Magnetization steps of spins 1 on an elongated square pyramid

All 9 sites have spin s = 1. H = Σ J Sᵢ·Sⱼ over 16 bonds:
J = 1 on 1–2, 1–4, 1–5, 1–9, 2–3, 2–6, 2–9, 3–4, 3–7, 3–9, 4–8, 4–9, 5–6, 5–8, 6–7, 7–8
Bound the lowest energy E(S) of each total spin. With M the total Sᶻ, which M are provably the ground state's in H − hM?

Bounds on E(S) are rounded outwards (lower ones down, upper ones up), and the largest ε is rounded up. Gaps, steps and percentages come from the printed numbers.

The polarized state has E(9) = 16×1 = 16. A magnon Σ uᵢS⁻ᵢ lowers this by ε if εuᵢ = Σⱼ J sⱼ(uᵢ − uⱼ). Here Σⱼ J sⱼ is 4 on {1,2,3,4,9} and 3 on {5,6,7,8}, which leads to ε(ε² − 7ε + 9)(ε² − 7ε + 11)²(ε² − 11ε + 29) = 0. The largest ε is the top root of ε² − 11ε + 29, just under 6.6181. With each spin split into 2s spins 1/2, magnons are bosons whose hard cores and SᶻSᶻ repulsion (J > 0) only raise the energy, so E(9 − k) ≥ 16 − 6.6181k, and ε is the saturation field.

For S = 1, split H − 2M into solvable pieces, whose minima add up to a lower bound. S(A) sums the spins on the sites A, and a ⊗ b → c gives the sizes of two spins and of their sum. M′ is a piece's own M:
  0.25 S(1,2,9)² − 0.5M′ is least at spin 0: 0.25×0 − 0.5×0 = 0; likewise S(1,4,9)², S(2,3,9)² and S(3,4,9)²
  0.5 S(1,6)·S(2,5) − 0.5M′ is least at 2 ⊗ 2 → 0: 0.5×(−6) − 0.5×0 = −3; likewise S(1,8)·S(4,5), S(2,7)·S(3,6) and S(3,8)·S(4,7)
  0.5 S(5,7)·S(6,8) − M′ is least at 2 ⊗ 2 → 1: 0.5×(−5) − 1×1 = −3.5
Bonds in several pieces get their full J: 2×0.5 = 1 on 1–2, 1–5, 1–9, 5–6 (and bonds equivalent by symmetry). The pieces' fields total 4×0.5 = 2 on 1, 2, 3, 4, 9; 1 + 2×0.5 = 2 on 5, 6, 7, 8. Subtract the squares' s(s+1) terms, 6. The sum is −4×3 − 3.5 − 6 = −21.5, so at M = S, E(S) ≥ −21.5 + 2S.

A moment bound minimizes ⟨H⟩ requiring only ⟨O†O⟩ ≥ 0 for spin polynomials O of a given degree (at degree 3, scalars and vectors on connected sites), and that S² acts as S(S+1) in the moments used. From degree 2 it also uses two facts about a sector's lowest state: ⟨[H, Sᵢ·Sⱼ×Sₖ]⟩ = 0, and ⟨[O, [H, O]]⟩ ≥ 0 for O = Σ c Sᵢ·Sⱼ. At S = 1 the sizes are 9 (<0.1 s), 125 (0.1 s) and 706 (0.8 s) moments. Certified bounds on E(S), with the pieces retuned for each S:
S | multiplets | magnons ≥ | pieces ≥ | degree 1 ≥ | degree 2 ≥ | degree 3 ≥ | trial ≤
8 | 8 | 9.381 | 9.000 | −0.627 | 9.266 | 9.381 | 9.382
7 | 36 | 2.763 | 2.562 | −6.311 | 3.332 | 3.494 | 3.502
6 | 111 | −3.855 | −3.000 | −11.235 | −1.827 | −1.654 | −1.636
5 | 258 | −10.473 | −8.000 | −15.402 | −6.215 | −6.050 | −6.024
4 | 468 | −17.091 | −11.955 | −18.812 | −9.832 | −9.683 | −9.650
3 | 672 | −23.709 | −15.500 | −21.467 | −12.679 | −12.545 | −12.506
2 | 750 | −30.327 | −17.500 | −23.364 | −14.758 | −14.629 | −14.589
1 | 603 | −36.945 | −19.500 | −24.501 | −16.057 | −15.919 | −15.894
0 | 232 | −43.563 | −20.000 | −24.747 | −16.449 | −16.375 | −16.367

Relative to the spectrum's width, about 16 + 16.367 = 32.367, the worst gaps to the trial energies are 84% for magnons (at S = 0), 11% for pieces (at S = 0), 31% for degree 1 (at S = 8), 0.59% for degree 2 (at S = 5) and 0.12% for degree 3 (at S = 2).

M = S is lowest wherever its trial energy − hS is below the lower bound − hS′ of every other spin S′. That proves these steps below saturation:
  M = 0 between h = 0 and −15.919 + 16.367 = 0.448
  M = 1 between h = −15.894 + 16.375 = 0.481 and −14.629 + 15.894 = 1.265
  M = 2 between h = −14.589 + 15.919 = 1.33 and −12.545 + 14.589 = 2.044
  M = 3 between h = −12.506 + 14.629 = 2.123 and −9.683 + 12.506 = 2.823
  M = 4 between h = −9.65 + 12.545 = 2.895 and −6.05 + 9.65 = 3.6
  M = 5 between h = −6.024 + 9.683 = 3.659 and −1.654 + 6.024 = 4.37
  M = 6 between h = −1.636 + 6.05 = 4.414 and 3.494 + 1.636 = 5.13
  M = 7 between h = 3.502 + 1.654 = 5.156 and 9.381 − 3.502 = 5.879
  M = 8 between h = 9.382 − 3.494 = 5.888 and 16 − 9.382 = 6.618
The widest of these, at 1/9 of the full M, spans 12% of the saturation field.